Moment hierarchy for the mixed-field Ising antiferromagnet on a bond-depleted square-octagon lattice, J = (1, 1, 1, 1), g = 2.5, h = 0.6

Spins 1/2 with Pauli matrices X, Y, Z sit on an infinite square-octagon lattice with 1/12 of its bonds removed. Its 2D cell has eight sites (A1 to A4, B1, B2, C1, C2), and A3(−1,0) is A3 shifted by (−1,0) cells. Each cell's eleven bonds form four symmetry classes:
class 1, J₁ = 1: A1–B1, A2–B1, A3–B2, A4–B2 (making three-site paths)
class 2, J₂ = 1: A1–C1, A2–C1, A3–C2, A4–C2 (making three-site paths)
class 3, J₃ = 1: B1–B2 (making dimers)
class 4, J₄ = 1: A1–A3(−1,0), A2–A4(0,1) (making dimers)
H = Σ J ZᵢZⱼ − h Σ Xᵢ − g Σ Zᵢ counts each bond once, with g = 2.5 and h = 0.6. Bound the ground-state energy per site, e.

Bounds and proved ranges are rounded outwards (lower ends down, upper ends up), and a tiny safety margin can shift even round values. Gaps and percentages come from the printed numbers.

Let z₁, z₂, z₃, z₄ be the means of ⟨ZZ⟩ over each class, x(A), x(B), x(C) those of ⟨X⟩ over each letter's sites and m(A), m(B), m(C) those of ⟨Z⟩ over each letter's sites. Then e = 0.5 z₁ + 0.5 z₂ + 0.125 z₃ + 0.25 z₄ − 0.3 x(A) − 0.15 x(B) − 0.15 x(C) − 1.25 m(A) − 0.625 m(B) − 0.625 m(C). Squares give a first bound. Products are symmetrized, so that anticommuting strings cancel, and a string outside H is bounded by ±1.
Call A1 site 0 and B1, C1, A3(−1,0) sites 1 to 3, with T₁ = Z₀Z₁, T₂ = Z₀Z₂, T₃ = Z₀Z₃, T₄ = X₀ and T₅ = Z₀. For V = −1.21 − 0.48 T₁ − 0.3 T₂ − 0.38 T₃ + 0.49 T₄ + T₅,
  0 ≤ V² = 1.4641 + 1.1616 T₁ + 0.726 T₂ + 0.9196 T₃ − 1.1858 T₄ − 2.42 T₅ + 0.2304 T₁² + 0.288 T₁T₂ + 0.3648 T₁T₃ − 0.4704 T₁T₄ − 0.96 T₁T₅ + 0.09 T₂² + 0.228 T₂T₃ − 0.294 T₂T₄ − 0.6 T₂T₅ + 0.1444 T₃² − 0.3724 T₃T₄ − 0.76 T₃T₅ + 0.2401 T₄² + 0.98 T₄T₅ + T₅².
On average T₁ = z₁, T₂ = z₂, T₃ = z₄, T₄ = x(A), T₅ = m(A), T₁² = 1, T₁T₂ ≤ 1, T₁T₃ ≤ 1, T₁T₄ = 0, T₁T₅ = m(B), T₂² = 1, T₂T₃ ≤ 1, T₂T₄ = 0, T₂T₅ = m(C), T₃² = 1, T₃T₄ = 0, T₃T₅ = m(A), T₄² = 1, T₄T₅ = 0 and T₅² = 1, so 1.1616 z₁ + 0.726 z₂ + 0.9196 z₄ − 1.1858 x(A) − 3.18 m(A) − 0.96 m(B) − 0.6 m(C) ≥ −4.0498.
Call B1 site 0 and A1, A2, B2 sites 1 to 3, with T₁ = Z₀Z₁+Z₀Z₂, T₂ = Z₀Z₃, T₃ = X₀ and T₄ = Z₀. For V = −1.27 − 0.34 T₁ − 0.45 T₂ + 0.5 T₃ + T₄,
  0 ≤ V² = 1.6129 + 0.8636 T₁ + 1.143 T₂ − 1.27 T₃ − 2.54 T₄ + 0.1156 T₁² + 0.306 T₁T₂ − 0.34 T₁T₃ − 0.68 T₁T₄ + 0.2025 T₂² − 0.45 T₂T₃ − 0.9 T₂T₄ + 0.25 T₃² + T₃T₄ + T₄².
On average T₁ = 2z₁, T₂ = z₃, T₃ = x(B), T₄ = m(B), T₁² ≤ 4, T₁T₂ ≤ 2, T₁T₃ = 0, T₁T₄ = 2m(A), T₂² = 1, T₂T₃ = 0, T₂T₄ = m(B), T₃² = 1, T₃T₄ = 0 and T₄² = 1, so 1.7272 z₁ + 1.143 z₃ − 1.27 x(B) − 1.36 m(A) − 3.44 m(B) ≥ −4.1398.
Call C1 site 0 and A1, A2 sites 1 to 2, with T₁ = Z₀Z₁+Z₀Z₂, T₂ = X₀ and T₃ = Z₀. For V = −1.07 − 0.38 T₁ + 0.34 T₂ + T₃,
  0 ≤ V² = 1.1449 + 0.8132 T₁ − 0.7276 T₂ − 2.14 T₃ + 0.1444 T₁² − 0.2584 T₁T₂ − 0.76 T₁T₃ + 0.1156 T₂² + 0.68 T₂T₃ + T₃².
On average T₁ = 2z₂, T₂ = x(C), T₃ = m(C), T₁² ≤ 4, T₁T₂ = 0, T₁T₃ = 2m(A), T₂² = 1, T₂T₃ = 0 and T₃² = 1, so 1.6264 z₂ − 0.7276 x(C) − 1.52 m(A) − 2.14 m(C) ≥ −2.8381.
Multiplying by 0.2524, 0.1112 and 0.1948 and adding gives e ≥ −2.03538 + R, with the remainder R = 0.01475 z₁ − 0.00007 z₂ − 0.00211 z₃ + 0.0179 z₄ − 0.00071 x(A) − 0.00878 x(B) − 0.00827 x(C) − 0.00004 m(A) − 0.00017 m(B) − 0.05669 m(C) (rounded away from zero). Since z₁ ≥ −1, z₂ ≤ 1, z₃ ≤ 1, z₄ ≥ −1, x(A) ≤ 1, x(B) ≤ 1, x(C) ≤ 1, m(A) ≤ 1, m(B) ≤ 1 and m(C) ≤ 1, R ≥ −0.10949. So e ≥ −2.1449.

Any state bounds e from above. These repeat a unit along the given cell vectors, perhaps with commuting or disjoint gates on top, so that interval arithmetic can evaluate them on the infinite lattice.
optimized unit | repeated by | e ≤
eight unentangled spins | (1,0) (0,1) | −1.6660
eight spins with 11 commuting gates exp(−iθSᶻSᶻ), one a bond, in local axes | (1,0) (0,1) | −1.6709
one 16-site cluster | (1,0) (0,2) | −1.6725
one 16-site cluster joined by three 4-site gates | (1,0) (0,2) | −1.6743

The matrix ⟨P†Q⟩ over any list of operators is positive semidefinite in every state. A ground state averaged over symmetries keeps its energy, so entries can be equated under translations and 4 point operations, and many vanish or coincide by spin symmetries and time reversal. Optimizing over the remaining entries, or moments, is a semidefinite program, whose dual certificate is verified in interval arithmetic. Lists are centred on A1, B1 and C1, with 1 included, and reach is the sum of an operator's sites' distances from the centre, in bonds. For example, with A1, B1, C1, A3(−1,0) as sites 0 to 3, the matrix's real part includes
P \ Q | Z₀ | Z₁ | Z₂ | Z₃ | iY₀
Z₀ | 1 | z₁ | z₂ | z₄ | x(A)
Z₁ | z₁ | 1 | ⟨Z₁Z₂⟩ | ⟨Z₁Z₃⟩ | 0
Z₂ | z₂ | ⟨Z₁Z₂⟩ | 1 | ⟨Z₂Z₃⟩ | 0
Z₃ | z₄ | ⟨Z₁Z₃⟩ | ⟨Z₂Z₃⟩ | 1 | 0
iY₀ | x(A) | 0 | 0 | 0 | 1

rung | operators added (how many at each centre) | moments | e ≥ | relative gap to −1.6743 | seconds
1 | X, Y, Z to reach 1 (12+12+9); H's own bond strings to reach 1 (3+3+2) | 64 | −1.7181 | 2.6% | <0.1
2 | X, Y, Z to reach 2 (24+27+18) | 165 | −1.7064 | 1.9% | <0.1
3 | other Pauli strings on bonds to reach 1 (24+24+16) | 381 | −1.6877 | 0.80% | 0.1
4 | products of spins two steps apart to reach 2 (63+72+36) | 1200 | −1.6830 | 0.52% | 0.9
5 | three-spin products to reach 2 (81+81+27) | 1200 | −1.6823 | 0.48% | 1
6 | X, Y, Z to reach 3 (39+48+33); H's own bond strings to reach 5 (14+17+11) | 4165 | −1.6799 | 0.33% | 15
Three-spin products live on connected triples.

Starting from rung 5's −1.6823, each group of operators is either dropped or extended by one shell, and the extensions' gains were used to choose rung 6:
operators | e ≥ if dropped | next reach (how many) | moments | e ≥ if extended
X, Y, Z | −1.6823 | 3 (39+48+33) | 3178 | −1.6800
H's own bond strings | −1.6823 | 3 (8+9+6) | 1487 | −1.6819
other Pauli strings on bonds | −1.6823 | not run | – | –
products of spins two steps apart | −1.6833 | not run | – | –
three-spin products | −1.6830 | not run | – | –
Dropping products of spins two steps apart costs most, 0.001 or 13% of that rung's gap. Of the extensions that were run, that of X, Y, Z gains most, 0.0023 or 29% of that rung's gap. Adding other Pauli strings on bonds gained 0.0187 at first, but none of that is lost by dropping them now.

Rung 6 raises the −2.1449 worked out above to −1.6799, with a separate certificate that isn't printed. So −1.6799 ≤ e ≤ −1.6743, which is 0.0083 to 0.0139 below the unentangled state's −1.6660. Diagonalizing 16 sites with periods (1,1) (1,−1) gives an uncertified −1.6768. Minimizing and maximizing a mean under rung 5 and e ≤ −1.6743 bounds it too.
symmetry-averaged mean | rung 6, uncertified | best trial state | proved range
z₁ | −0.455 | −0.499 | −0.678 to −0.177
z₂ | 0.068 | 0.055 | −0.130 to 0.254
z₃ | −0.394 | −0.455 | not run
z₄ | −0.510 | −0.538 | not run
x(A) | 0.598 | 0.567 | not run
x(B) | 0.549 | 0.516 | not run
x(C) | 0.456 | 0.456 | not run
m(A) | 0.221 | 0.209 | not run
m(B) | 0.293 | 0.263 | not run
m(C) | 0.834 | 0.833 | 0.664 to 0.949
ZZ on A1–A2 (2 steps) | 0.544 | not run | 0.271 to 0.749
ZZ on A1–B2 (2 steps) | 0.535 | not run | 0.246 to 0.723
ZZ on A1–A4 (3 steps) | −0.418 | not run | −0.704 to 0.061
ZZ on A1–A4(−1,0) (3 steps) | −0.434 | not run | not run
ZZ on A1–A2(−1,0) (4 steps) | 0.527 | not run | not run

At other values of h, rung 5 and a state with commuting gates, its repeating unit and angles chosen afresh for each row, give these bounds, beside some of the rung's uncertified means:
h | e ≥ | e ≤ | relative gap | x(A) | x(B) | x(C) | ZZ on A1–A2
0 | −1.5001 | −1.4999 | 0.013% | 0.00 | 0.00 | 0.00 | 1.00
0.2 | −1.5221 | −1.5218 | 0.020% | 0.22 | 0.21 | 0.21 | 0.93
0.4 | −1.5850 | −1.5820 | 0.19% | 0.43 | 0.41 | 0.36 | 0.75
0.8 | −1.8048 | −1.7826 | 1.2% | 0.72 | 0.65 | 0.53 | 0.40
1 | −1.9429 | −1.9150 | 1.5% | 0.78 | 0.72 | 0.59 | 0.34
1.4 | −2.2453 | −2.2270 | 0.82% | 0.84 | 0.79 | 0.69 | 0.27